19 + 4 + 3 unequal charges on the sphere S³ with the inverse-cube repulsion 1/r³

26 classical particles lie on the unit sphere in ℝ⁴: 19 of kind A with charge q = 1, 4 of kind B with charge q = 3 and 3 of kind C with charge q = 6. A pair at chord distance r has the energy qq′ times 1/r³. Enclose the lowest total energy E₀.

Bounds are rounded outwards (lower ones down, upper ones up). Unless stated otherwise, gaps come from the printed bounds, and shares of the gap are rounded so that they add up.

With t = x·y = 1 − r²/2, two unit charges have f(t) = 1/(2 − 2t)^(3/2). The zonal polynomials of S³ are P₁ = t, P₂ = (4t² − 1)/3, P₃ = 2t³ − t, P₄ = (16t⁴ − 12t² + 1)/5, … By the addition theorem, Σ_ij z_i z_j P_k(t_ij) ≥ 0 for any weights z.

First take z = q. Then any h = Σ c_k P_k ≤ f with c₁, c₂, … ≥ 0 gives E₀ ≥ [2401c₀ − 163h(1)]/2, as Σq = 49 and Σq² = 163. That is the Delsarte–Yudin problem for M = 2401/163 ≈ 14.73 equal particles. If their low multipoles vanished, a particle's partners would have Σ t^j = M⟨t^j⟩ − 1, with the uniform average ⟨t^j⟩, that is −1, 2.6825, −1, 0.8413, −1, … The best h of degree m touches f at the nodes t of their Gauss or Radau rule, with weights w, and proves 81.5 Σ w f. The table uses the unrounded t and w.
m | t (w) | f(t) | lower bound
1 | −0.073 (13.73) | 0.3182 | 356
2 | −1 (2.49), 0.132 (11.24) | 0.1250, 0.4373 | 426.0
3 | −0.598 (5.61), 0.289 (8.12) | 0.1751, 0.5901 | 470.7
4 | −1 (0.23), −0.559 (5.59), 0.298 (7.91) | 0.1250, 0.1816, 0.6012 | 472.6

A single h touches f at the same t for all pairs, whatever their charges. Instead give pairs of the kinds a and b their own h_ab = c_ab + Σ G_k[a, b] P_k ≤ f. If the matrices G_k are positive semidefinite, each multipole term T_k = ½ Σ_ij q_i q_j G_k[a_i, a_j] P_k(t_ij) is nonnegative, and E is a constant plus Σ_pairs qq′(f − h_ab) + Σ T_k. A certificate of degree 3, checked in interval arithmetic, is
h_AA = 0.5952 + 1.198 P₁ + 1.103 P₂ + 0.778 P₃
h_AB = 0.5837 + 1.029 P₁ + 0.862 P₂ + 0.483 P₃
h_AC = 0.5524 + 0.871 P₁ + 0.647 P₂ + 0.296 P₃
h_BB = 0.5559 + 0.885 P₁ + 0.674 P₂ + 0.301 P₃
h_BC = 0.5186 + 0.749 P₁ + 0.506 P₂ + 0.184 P₃
h_CC = 0.48 + 0.634 P₁ + 0.38 P₂ + 0.113 P₃
The G_k pass an exact positivity test, with determinants 1.3×10⁻⁷, 3.4×10⁻⁸, 3.0×10⁻⁷. The constant is qq′c_ab for each pair, less ½q² Σ_k G_k[a, a] for each particle:
E₀ ≥ 171 × 0.5952 + 228 × 0.5837 + 342 × 0.5524 + 54 × 0.5559 + 216 × 0.5186 + 108 × 0.48 − 9.5 × 3.079 − 18 × 1.86 − 54 × 1.127 = 494.0713.

Semidefinite programs give the best certificates. The middle columns are the dual optimum's nearest shell with at least 0.05 partners, as t (partners), and are uncertified.
degree | A around A | A around B | A around C | B around B | B around C | C around C | lower bound | seconds
1 | 0.02 (18) | −0.021 (19) | −0.081 (19) | −0.064 (3) | −0.126 (4) | −0.192 (2) | 358 | 0.1
2 | 0.272 (13.88) | 0.209 (14.01) | 0.12 (17.58) | 0.14 (2.95) | 0.043 (3.4) | −0.065 (1.19) | 433.8 | 0.2
3 | 0.507 (8.79) | 0.408 (8.82) | 0.274 (13.95) | 0.295 (3) | 0.144 (2.22) | −0.035 (0.99) | 494.3 | 0.2
4 | 0.587 (6.93) | 0.46 (7.85) | 0.303 (12.68) | 0.314 (2.22) | 0.144 (2.72) | −0.054 (0.89) | 510.9 | 0.3
6 | 0.62 (4.93) | 0.486 (8.67) | 0.377 (10.59) | 0.304 (0.9) | 0.175 (2.81) | 0.029 (0.27) | 521.54 | 0.4
10 | 0.616 (4.66) | 0.49 (9.32) | 0.377 (10.77) | 0.335 (0.18) | 0.189 (2.74) | 0.026 (0.07) | 521.82 | 0.8
18 | 0.616 (4.65) | 0.49 (9.34) | 0.377 (10.76) | 0.335 (0.15) | 0.189 (2.76) | 0.026 (0.06) | 521.82 | 1.6

The best of 800 numerical descents has its nearest pairs in these ranges (up to four in a row).
pairs | t (partners) | energy of all such pairs
A around A | 0.7 to 0.52 (4.84), 0.34 to 0.28 (0.21), 0.14 to −0.19 (7.05), −0.25 to −0.3 (0.63) | 102.02
A around B | 0.56 to 0.44 (8.25), 0.37 to 0.31 (0.5), −0.02 to −0.29 (5.75), −0.43 to −0.51 (1) | 136.25
A around C | 0.45 to 0.17 (10.33), −0.19 to −0.28 (1.67), −0.35 to −0.45 (3.67), −0.57 (0.33) | 163.96
B around B | 0.29 to 0.28 (1.5), −0.28 to −0.29 (1), −0.89 (0.5) | 21.38
B around C | 0.27 (0.33), 0.14 to 0.03 (1.67), −0.38 to −0.47 (1.67), −0.7 (0.33) | 68.47
C around C | 0.04 to 0.01 (1.33), −0.57 (0.67) | 32.92
So 521.82 ≤ E₀ ≤ 525.00. Relative to the upper bound, the gap is 10% with a single h of degree 4, and with matrices 32% at degree 1, 17% at 2, 5.8% at 3, 2.7% at 4, 0.66% at 6, 0.61% at 10 and 0.61% at 18.

From unrounded values, the last gap comes from f − h on AA pairs (17%), f − h on AC pairs (15%), f − h on AB pairs (14%), T₆ (9%) and other terms, each no larger (45% in all). In the degree-18 certificate, the top eigenvectors of G₁, G₂, …, times the charges, weight a C 3.88, 2.86, 1.76, 0.61, −0.55, −1.59, −2.12 times as much as an A, against the charge ratio 6.